Stability against breakup of a biexciton with hole masses 3 and 1 and electron masses 1.5 and 1 in a plane

Four point charges move in a continuous plane, with H = Σ pᵢ²/2mᵢ + Σᵢ<ⱼ qᵢqⱼ/rᵢⱼ and ħ = 1. Particles 1 to 4 have charges +1, −1, +1, −1 and masses 3, 1.5, 1, 1. E is the bottom of the spectrum, at zero total momentum. Labels such as 12 name groups of particles. Is there a bound state, and by how much?

All bounds are rounded outwards (lower ones down, upper ones up), with T and the required −V rounded up. Percentages come from the printed numbers and, except the first trial function's, are rounded down.

By the HVZ theorem the continuum starts at the lowest breakup into two fragments. A trial energy proves binding only against lower bounds on those. A fragment with no attraction counts as 0, and a pair with attraction −g/r and ν = 1/mᵢ + 1/mⱼ has −2g²/ν. Triples are bounded below by a verified local energy (Barta) or by their pairs. Upper bounds come from Gaussians or from their own breakups. Rounded outwards:
12: g = 1, ν = 1, energy −2
14: g = 1, ν = 4/3, energy −1.5
23: g = 1, ν = 5/3, energy −1.2
34: g = 1, ν = 2, energy −1
123: [−2.0168, −2.0079], at least 0.39% below its pair 12
124: [−2.0496, −2.0384], at least 1.9% below its pair 12
134: [−1.5285, −1.5201], at least 1.3% below its pair 14
234: [−1.2688, −1.2592], at least 4.9% below its pair 23

The breakups are:
fragments | their charges | energy
12 + 34 | 0, 0 | −3
14 + 23 | 0, 0 | −2.7
124 + 3 | −1, +1 | [−2.0496, −2.0384]
123 + 4 | +1, −1 | [−2.0168, −2.0079]
134 + 2 | +1, −1 | [−1.5285, −1.5201]
234 + 1 | −1, +1 | [−1.2688, −1.2592]
13 + 24 | +2, −2 | 0
The lowest is 12 + 34.

A first trial function is exp(−Σ aᵢⱼrᵢⱼ²), with a₁₂ = 1.6, a₁₄ = 0.0060, a₂₃ = 0.0038, a₃₄ = 0.39 and the rest zero. Its kinetic energy is Σaν ≈ (1.6 × 1 + 0.0060 × 4/3 + 0.0038 × 5/3 + 0.39 × 2) ≈ 2.39. Each ⟨1/r⟩ is √(2π/Ω), where Ω is the pair's resistance in a network of conductances aᵢⱼ: Ω₁₂ = 0.6241, Ω₁₃ = 103.1, Ω₁₄ = 102.5, Ω₂₃ = 103.2, Ω₂₄ = 102.7, Ω₃₄ = 2.549. The potential energy is −3.173 + 0.2469 − 0.2476 − 0.2467 + 0.2473 − 1.570 ≈ −4.74. The total, about −2.35, is 22% short of −3.0000.

Sums of such Gaussians, with every aᵢⱼ locally optimized as a random search adds terms, under a growing cap on their widths, give in ball arithmetic the upper bounds U. Margins are relative, and rounded down.
Gaussians | U | margin below −3.0000 | seconds
1 | −2.34 | −22.0% | 0.07
3 | −2.83 | −5.67% | 0.3
8 | −2.96 | −1.34% | 0.6
20 | −3.1121 | 3.73% | 1.3
60 | −3.1515 | 5.05% | 3.1
200 | −3.1562 | 5.20% | 13
With one Gaussian, this search didn't improve on the function above.

U first passes −3.0000 with 20 Gaussians. The system is bound, by at least 0.156. A separate splitting of H into triples gives E ≥ −3.774, so the binding energy is at most 0.774.

In the last trial state (⟨1/r⟩ is rounded so as to raise the energy, and ⟨r⟩ is uncertified):
pairs | qᵢqⱼ | ⟨1/r⟩ | ⟨r⟩ | ⟨r⟩ of the pair alone
12 | −1 | 3.3489 | 0.650 | 0.500
13 | +1 | 1.1436 | 1.39 | –
14 | −1 | 1.8690 | 1.19 | 0.667
23 | −1 | 1.5995 | 1.29 | 0.833
24 | +1 | 1.1729 | 1.38 | –
34 | −1 | 1.8112 | 1.08 | 1.00
Its potential energy is thus V ≤ −6.3121, and its kinetic energy is found to be T ≤ 1.8888/m₁ + 1.6835/m₂ + 0.63739/m₃ + 0.76696/m₄. For other masses the same state, best dilated, gives E ≤ −V²/(4T). That proves binding if it's below each breakup whose fragments don't have opposite charges, since a 1/r tail binds any that do. For example:
change | T | E ≤ | those breakups ≥ | verdict
m₁ × 0.8 | 3.3137 | −3.005 | −2.847 (12 + 34) | bound
m₁ × 1.25 | 3.0304 | −3.286 | −3.143 (12 + 34) | bound
m₂ × 0.8 | 3.4369 | −2.898 | −2.715 (12 + 34) | bound
m₂ × 1.25 | 2.9319 | −3.397 | −3.308 (12 + 34) | bound
m₃ × 0.8 | 3.3157 | −3.004 | −2.889 (12 + 34) | bound
m₃ × 1.25 | 3.0289 | −3.288 | −3.112 (12 + 34) | bound
m₄ × 0.8 | 3.3481 | −2.975 | −2.889 (12 + 34) | bound
m₄ × 1.25 | 3.0029 | −3.317 | −3.112 (12 + 34) | bound
At the original masses it's enough that −V ≥ 6.1544 > √(4 × 3.1563 × 3.0000). The repulsions add up to at most 2.317 and can only raise thresholds, so they could all be 6.8% stronger.